A lower bound worked in full for HSO⁺, (4e, 4o)

The model geometry is Cs, with these bond lengths in Å: S–O 1.45; S–H 1.40. Angle: H–S–O 104°. H is the Coulomb Hamiltonian of 4 electrons in the 4 natural orbitals of a ¹A′ CASSCF/cc-pVDZ solution, with 10 inner orbitals (9 a′, 1 a″) kept full.

Orbitals (Cs labels; main atomic weights):
1 (a′): σ(S–H); S 3p 52%, H 1s 40%
2 (a″): π(S–O); O 2p 53%, S 3p 45%
3 (a″): π*(S–O); S 3p 53%, O 2p 46%
4 (a′): σ*(S–H); H 1s 54%, S 3p 32%

With E_pq = Σ_σ a†_pσ a_qσ, and leaving out the constant energy of the nuclei and inner orbitals, H = Σ h_pq E_pq + ½ Σ (pq|rs)(E_pq E_rs − δ_qr E_ps). The integrals below, rounded to whole millihartrees (mEh), define this finite model, whose lower bounds say nothing about the continuum. Those not related to them by permutation symmetry are zero.
h₁₁ = −2191, h₂₂ = −2052, h₃₃ = −1801, h₄₄ = −1530, h₁₄ = −72, h₂₃ = 28
(11|11) = 589, (22|22) = 513, (33|33) = 528, (44|44) = 617, (11|22) = 340, (11|33) = 356, (11|44) = 579, (22|33) = 509, (22|44) = 337, (33|44) = 353
(12|12) = 9, (13|13) = 12, (14|14) = 153, (23|23) = 179, (24|24) = 9, (34|34) = 14
(11|14) = −52, (11|23) = −62, (12|13) = −9, (12|24) = 7, (12|34) = −8, (13|24) = −8, (13|34) = 11, (14|22) = 64, (14|23) = −14, (14|33) = 68, (14|44) = −87, (22|23) = 86, (23|33) = 84, (23|44) = −63, (24|34) = −10

Enclose its lowest singlet energy E by a trial state and a certificate short enough to check.

Energy bounds are rounded outwards (lower ones down, upper ones up), and floors on eigenvalues and the certificate's constant are rounded down. Gaps come from the printed energies.

The determinant Φ with occupations |2200⟩ has E₀ = 2h₁₁ + 2h₂₂ + (11|11) + (22|22) + 4(11|22) − 2(12|12) = −6042. These orthogonal functions have its spin:
E₃₂²Φ/2, with coupling to Φ (23|23) = 179, lies −2h₂₂ + 2h₃₃ − (22|22) + (33|33) − 4(11|22) + 4(11|33) + 2(12|12) − 2(13|13) = 575 above it
E₄₁²Φ/2, with coupling to Φ (14|14) = 153, lies −2h₁₁ + 2h₄₄ − (11|11) + (44|44) − 4(11|22) + 4(22|44) + 2(12|12) − 2(24|24) = 1338 above it
E₃₁²E₄₂²Φ/4, with coupling to Φ 0
On Φ and these, H − E₀ has the lower triangle [0; 179, 575; 153, 0, 1338; 0, 153, 179, 1909]. The coefficients 1, −0.29, −0.11, 0.03 give E ≤ −6042 − 75.0582/1.0971 ≤ −6110.41. Full CI, which is numerically exact, gives E ≤ −6111.140, so the correlation energy E₀ − E is 69.140 mEh.

On 4 electrons, H is a sum over pairs of K = (h + h′)/3 + v, where h and h′ act on the pair's two electrons and v is their repulsion. A singlet has on average 3 singlet and 3 triplet pairs. Each costs at least K's lowest eigenvalue for its spin (the D condition). The normalized pair 11 has 2×(−2191)/3 + 589 = −871.7, and 12 has (−2191 − 2052)/3 + 340 ± 9. Here are K's blocks, as rounded lower triangles, each with a floor on its eigenvalues that was proved by exact elimination.
Singlet 11, 14, 22, 23, 33, 44: [−871.7; −107.5, −508.3; 9.0, 9.9, −855.0; −12.7, −16.0, 134.8, −596.3; 12.0, 15.6, 179.0, 132.0, −672.7; 153.0, −157.0, 9.0, −14.1, 14.0, −403.0] ≥ −972.4
Singlet 12, 13, 24, 34: [−1065.3; −61.7, −962.7; 47.0, −22.0, −848.0; −22.0, 55.0, −63.7, −743.3] ≥ −1099.2
Triplet 12, 13, 24, 34: [−1083.3; −43.7, −986.7; −33.0, 6.0, −866.0; 6.0, −33.0, −43.7, −771.3] ≥ −1104.1
Triplet 14: at least −814.4
Triplet 23: at least −954.4
So E ≥ −3×1099.2 − 3×1104.1 = −6609.9, a gap of 721% of the correlation energy.

Holes give the Q condition. The full shell has the Fock elements F₁₁ = −2191 + 589 + 2×340 − 9 + 2×356 − 12 + 2×579 − 153 = 774, F₂₂ = −2052 + 513 + 2×340 − 9 + 2×509 − 179 + 2×337 − 9 = 636, F₃₃ = −1801 + 528 + 2×356 − 12 + 2×509 − 179 + 2×353 − 14 = 958, F₄₄ = −1530 + 617 + 2×579 − 153 + 2×337 − 9 + 2×353 − 14 = 1449, F₁₄ = 35 and F₂₃ = −33, and the energy tr(h + F) = −3757. Its 4 holes have −F for h and the same repulsion, and form 3 singlet and 3 triplet pairs.
Singlet 11, 14, 22, 23, 33, 44: [73.0; −90.0, −9.0; 9.0, 9.9, 89.0; −12.7, −16.0, 137.2, 156.7; 12.0, 15.6, 179.0, 134.4, −110.7; 153.0, −139.5, 9.0, −14.1, 14.0, −349.0] ≥ −428.5
Singlet 12, 13, 24, 34: [−121.0; −60.0, −209.3; 59.3, −22.0, −349.0; −22.0, 67.3, −62.0, −435.3] ≥ −478.2
Triplet 12, 13, 24, 34: [−139.0; −42.0, −233.3; −45.3, 6.0, −367.0; 6.0, −45.3, −42.0, −463.3] ≥ −486.4
Triplet 14: −315.0
Triplet 23: at least −201.4
So E ≥ −3757 − 3×478.2 − 3×486.4 = −6650.8, a gap of 781%.

Subtracting squares first does better. Let γ_pq = ⟨E_pq⟩ and Γ_pq,rs = Σ_στ ⟨a†_pσ a†_qτ a_sτ a_rσ⟩ = Γ_qp,sr = Γ_rs,pq in a real state, so that ⟨H⟩ = Σ h_pq γ_pq + ½ Σ (pr|qs) Γ_pq,rs. ‖B‖² is ⟨B†B⟩ summed over any spin components, P†_pq = a†_p↑a†_q↓ + a†_q↑a†_p↓ (one term if p = q), and σ_pq = a†_p σ a_q with Pauli's matrices.
s₁ = ‖P†₂₂ + 0.3P†₂₃ + 0.29P†₃₃‖² = 1.2641 − 1.09γ₂₂ − 0.1741γ₃₃ − 0.774γ₂₃ + 0.5Γ₂₂,₂₂ + 0.09Γ₂₃,₂₃ + 0.09Γ₂₃,₃₂ + 0.04205Γ₃₃,₃₃ + 0.6Γ₂₂,₂₃ + 0.29Γ₂₂,₃₃ + 0.174Γ₂₃,₃₃
s₂ = ‖P†₁₁ − 0.59P†₁₄ + 0.12P†₄₄‖² = 1.7106 − 1.3481γ₁₁ − 0.3625γ₄₄ + 1.3216γ₁₄ + 0.5Γ₁₁,₁₁ + 0.3481Γ₁₄,₁₄ + 0.3481Γ₁₄,₄₁ + 0.0072Γ₄₄,₄₄ − 1.18Γ₁₁,₁₄ + 0.12Γ₁₁,₄₄ − 0.1416Γ₁₄,₄₄
s₃ = ‖σ₂₂ − 0.14σ₁₄‖² = 3γ₂₂ + 0.0588γ₄₄ − 0.0392Γ₁₄,₁₄ − 0.0196Γ₁₄,₄₁ − 3Γ₂₂,₂₂ + 0.56Γ₁₂,₂₄ + 0.28Γ₁₂,₄₂
s₄ = ‖σ₁₄ − 0.12σ₄₁ + 0.03σ₃₂‖² = 0.0432γ₁₁ + 0.0027γ₂₂ + 3γ₄₄ − 2.0288Γ₁₄,₁₄ − 1.0144Γ₁₄,₄₁ − 0.0018Γ₂₃,₂₃ − 0.0009Γ₂₃,₃₂ + 0.72Γ₁₁,₄₄ − 0.12Γ₁₂,₃₄ − 0.06Γ₁₂,₄₃ + 0.0144Γ₁₃,₂₄ + 0.0072Γ₁₃,₄₂
s₅ = ‖P†₁₂ − 0.91P†₁₃‖² = 3.6562 − 1.8281γ₁₁ − γ₂₂ − 0.8281γ₃₃ + 1.82γ₂₃ + Γ₁₂,₁₂ + Γ₁₂,₂₁ + 0.8281Γ₁₃,₁₃ + 0.8281Γ₁₃,₃₁ − 1.82Γ₁₂,₁₃ − 1.82Γ₁₂,₃₁
s₆ = ‖P†₂₂ + 0.31P†₃₃ + 0.24P†₁₁‖² = 1.1537 − 0.0576γ₁₁ − γ₂₂ − 0.0961γ₃₃ + 0.0288Γ₁₁,₁₁ + 0.5Γ₂₂,₂₂ + 0.04805Γ₃₃,₃₃ + 0.24Γ₁₁,₂₂ + 0.0744Γ₁₁,₃₃ + 0.31Γ₂₂,₃₃
s₇ = ‖E₁₄ + 0.12E₄₁ − 0.07E₃₂ − 0.06E₂₃‖² = 0.0144γ₁₁ + 0.0049γ₂₂ + 0.0036γ₃₃ + γ₄₄ + 1.0144Γ₁₄,₄₁ + 0.0085Γ₂₃,₃₂ + 0.24Γ₁₁,₄₄ − 0.1544Γ₁₂,₄₃ − 0.1368Γ₁₃,₄₂ + 0.0084Γ₂₂,₃₃

In ⟨H⟩ − 360.3s₁ − 164s₂ − 22.1s₃ − 106.1s₄ − 9s₅ − 23s₆ − 115s₇, these coefficients change:
constant: −1.2641×360.3 − 1.7106×164 − 3.6562×9 − 1.1537×23 ≥ −795.44
γ₁₁: −2191 + 1.3481×164 − 0.0432×106.1 + 1.8281×9 + 0.0576×23 − 0.0144×115 ≈ −1958.37
γ₂₂: −2052 + 1.09×360.3 − 3×22.1 − 0.0027×106.1 + 9 + 23 − 0.0049×115 ≈ −1694.42
γ₃₃: −1801 + 0.1741×360.3 + 0.8281×9 + 0.0961×23 − 0.0036×115 ≈ −1729.02
γ₄₄: −1530 + 0.3625×164 − 0.0588×22.1 − 3×106.1 − 115 ≈ −1905.15
γ₁₄: −144 − 1.3216×164 ≈ −360.74
γ₂₃: 56 + 0.774×360.3 − 1.82×9 ≈ 318.49
Γ₁₁,₁₁: 294.5 − 0.5×164 − 0.0288×23 ≈ 211.84
Γ₁₂,₁₂: 340 − 9 = 331
Γ₁₂,₂₁: 9 − 9 = 0
Γ₁₃,₁₃: 356 − 0.8281×9 ≈ 348.55
Γ₁₃,₃₁: 12 − 0.8281×9 ≈ 4.55
Γ₁₄,₁₄: 579 − 0.3481×164 + 0.0392×22.1 + 2.0288×106.1 ≈ 738.03
Γ₁₄,₄₁: 153 − 0.3481×164 + 0.0196×22.1 + 1.0144×106.1 − 1.0144×115 ≈ 87.32
Γ₂₂,₂₂: 256.5 − 0.5×360.3 + 3×22.1 − 0.5×23 = 131.15
Γ₂₃,₂₃: 509 − 0.09×360.3 + 0.0018×106.1 ≈ 476.76
Γ₂₃,₃₂: 179 − 0.09×360.3 + 0.0009×106.1 − 0.0085×115 ≈ 145.69
Γ₃₃,₃₃: 264 − 0.04205×360.3 − 0.04805×23 ≈ 247.74
Γ₄₄,₄₄: 308.5 − 0.0072×164 ≈ 307.32
Γ₁₁,₁₄: −104 + 1.18×164 = 89.52
Γ₁₁,₂₂: 9 − 0.24×23 = 3.48
Γ₁₁,₃₃: 12 − 0.0744×23 ≈ 10.29
Γ₁₁,₄₄: 153 − 0.12×164 − 0.72×106.1 − 0.24×115 ≈ 29.33
Γ₁₂,₁₃: −124 + 1.82×9 = −107.62
Γ₁₂,₂₄: 14 − 0.56×22.1 ≈ 1.62
Γ₁₂,₃₁: −18 + 1.82×9 = −1.62
Γ₁₂,₃₄: −16 + 0.12×106.1 ≈ −3.27
Γ₁₂,₄₂: 128 − 0.28×22.1 ≈ 121.81
Γ₁₂,₄₃: −28 + 0.06×106.1 + 0.1544×115 ≈ −3.88
Γ₁₃,₂₄: −16 − 0.0144×106.1 ≈ −17.53
Γ₁₃,₄₂: −28 − 0.0072×106.1 + 0.1368×115 ≈ −13.03
Γ₁₄,₄₄: −174 + 0.1416×164 ≈ −150.78
Γ₂₂,₂₃: 172 − 0.6×360.3 = −44.18
Γ₂₂,₃₃: 179 − 0.29×360.3 − 0.31×23 − 0.0084×115 ≈ 66.42
Γ₂₃,₃₃: 168 − 0.174×360.3 ≈ 105.31
Sharing each, unrounded, among its equal moments gives new integrals, and a new K.
Singlet 11, 14, 22, 23, 33, 44: [−881.91; −21.73, −462.49; 3.48, 9.90, −867.32; −12.73, −16.00, 43.83, −518.69; 10.29, 15.56, 66.42, 149.53, −657.19; 29.33, −191.64, 9.00, −14.14, 14.00, −655.46] ≥ −887.01
Singlet 12, 13, 24, 34: [−886.60; −1.54, −876.04; 1.59, −15.28, −853.86; −3.57, 18.88, −19.92, −844.39] ≥ −886.91
Triplet 12, 13, 24, 34: [−886.60; 0.08, −885.13; 0.03, −2.25, −871.86; 0.31, 3.12, 0.08, −872.39] ≥ −886.61
Triplet 14: at least −637.13
Triplet 23: at least −810.08
So E ≥ −795.44 − 3×887.01 − 3×886.61 = −6116.30, a gap of 7.5%, and with the short trial state −6116.30 ≤ E ≤ −6110.41.

What each square buys, with the weights optimized afresh each time:
square | E ≥ with those up to it | E ≥ with all but it
s₁ | −6236.9 | −6331
s₂ | −6226.3 | −6234.1
s₃ | −6160.0 | −6224.2
s₄ | −6145.5 | −6131.8
s₅ | −6134.2 | −6132.0
s₆ | −6125.1 | −6126.9
s₇ | −6116.0 | −6125.1

A semidefinite program over all squares of aa, a†a† and a†a (DQG) certifies −6112.175 (a gap of 1.5%, in 0.05 s). Adding T1 and T2′, the sums of two squares of cubic operators whose three-electron terms cancel, gives −6111.142 (within 0.002 mEh).